15 pairs in 30 evenly spaced levels, with two bands

A grain has 30 twofold levels at ε₁, …, ε₃₀ = 0, 1, …, 29. With b_i† creating a pair in level i and n_i = b_i†b_i = 0 or 1, H = Σ 2ε_i n_i − Σ G_ij b_i†b_j, where G_ij = 0.3 among odd levels, 0.15 among even ones and 0.1 between the two. Bound the lowest energy E of 30 electrons that are all paired (1.6×10⁸ states).

Bounds are rounded outwards (lower ones down, upper ones up). Gaps come from the printed numbers.

The best single filling of 15 levels gives E ≤ 210 − 3.45 = 206.55. Second-order perturbation theory lowers that by 0.3²/4 + 0.3²/8 + 0.3²/8 + 0.3²/12 + … (225 terms) ≈ 0.330, to 206.220, which the bounds below show to be over E. ⟨H⟩ is linear in the positive matrix P_ij = ⟨b_i†b_j⟩ of trace 15, and a single pair's energies are ≥ −0.42, 1.82, 3.64, 5.83, …, so E ≥ 15·(−0.42) = −6.30. Yang's cap of 15·16/30 = 8 on P's eigenvalues gives E ≥ 8·(−0.42) + 7·1.82 ≥ 9.38.

Projected BCS gives E ≤ 206.159, a gain of 0.391 on the single filling, and gaps are shares of that. Minimizing ⟨H⟩ under more and more conditions that every state obeys (⪰ 0 marks a Gram matrix) gives lower bounds:
(1) P ⪰ 0, ⟨n_i⟩ ≤ 1 and Σ⟨n_i⟩ = 15 (465 moments, 0.9 s): E ≥ 165.255, gap 10461%. This optimum has |P(1,2)| = 1.00, above √((1 − ⟨n₁⟩)(1 − ⟨n₂⟩)) = √((1 − 1.00)(1 − 1.00)), which (2) forbids.
(2) Holes, ⟨b_i b_j†⟩ ⪰ 0 (465 moments, 0.3 s): E ≥ 206.105, gap 14%.
(3) Positive density matrices for all 435 sets of two levels (900 moments, 2 s): E ≥ 206.105, no gain to these digits.
(4) ⟨n_i n_j⟩ ⪰ 0 and Σ_j ⟨n_i n_j⟩ = 15⟨n_i⟩ (900 moments, 2 s): E ≥ 206.105, no gain to these digits.
(5) The 60 matrices ⟨m b_i†b_j + (1 − m) b_j b_i†⟩ ⪰ 0, with m = n_k or 1 − n_k and i, j ≠ k (900 moments, 6 s): E ≥ 206.105, no gain to these digits.
At (5), dropping (2) gives 206.092, (3) gives 206.105 and (4) gives 206.105.

Some of the moments at some of these optima (uncertified), beside the trial states':
optimum | (1) | (2) | (4) | projected BCS
⟨n₁⟩ | 1.00 | 1.00 | 1.00 | 1.00
⟨n₁₂⟩ | 1.00 | 1.00 | 1.00 | 1.00
⟨n₁₃⟩ | 1.00 | 0.99 | 0.99 | 0.99
⟨n₁₄⟩ | 0.75 | 0.99 | 0.99 | 1.00
⟨n₁₅⟩ | 0.65 | 0.97 | 0.97 | 0.98
⟨n₁₆⟩ | 0.11 | 0.01 | 0.01 | 0.01
⟨n₁₇⟩ | 0.18 | 0.02 | 0.02 | 0.01
⟨n₁₈⟩ | 0.04 | 0.003 | 0.003 | 0.002
⟨n₁₉⟩ | 0.08 | 0.01 | 0.01 | 0.01
⟨n₃₀⟩ | 0.004 | 0.0002 | 0.0002 | 0.0002
P(15,1) | 0.81 | 0.004 | 0.004 | 0.003
P(15,14) | 0.70 | 0.01 | 0.01 | 0.01
P(15,16) | 0.27 | 0.09 | 0.09 | 0.05
P(15,17) | 0.34 | 0.11 | 0.11 | 0.07
P(15,30) | 0.05 | 0.01 | 0.01 | 0.01
P's top eigenvalue | 15.00 | 1.08 | 1.08 | 1.06

So E is 206.105 to 206.159, with the lower bound from step (2), whose own certificate isn't printed. Other sectors are bounded by separate runs of step (5) and of the trial states. With levels 15 and 16 blocked by single electrons (energy 14 + 15) and 14 pairs in the rest, the total is 207.555 to 207.580. Breaking that pair changes the energy by 1.396 to 1.475, against 1 without interaction. With levels 14 and 16 blocked by single electrons (energy 13 + 15) and 14 pairs in the rest, the total is 208.324 to 208.358. Breaking that pair changes the energy by 2.165 to 2.253, against 2 without interaction.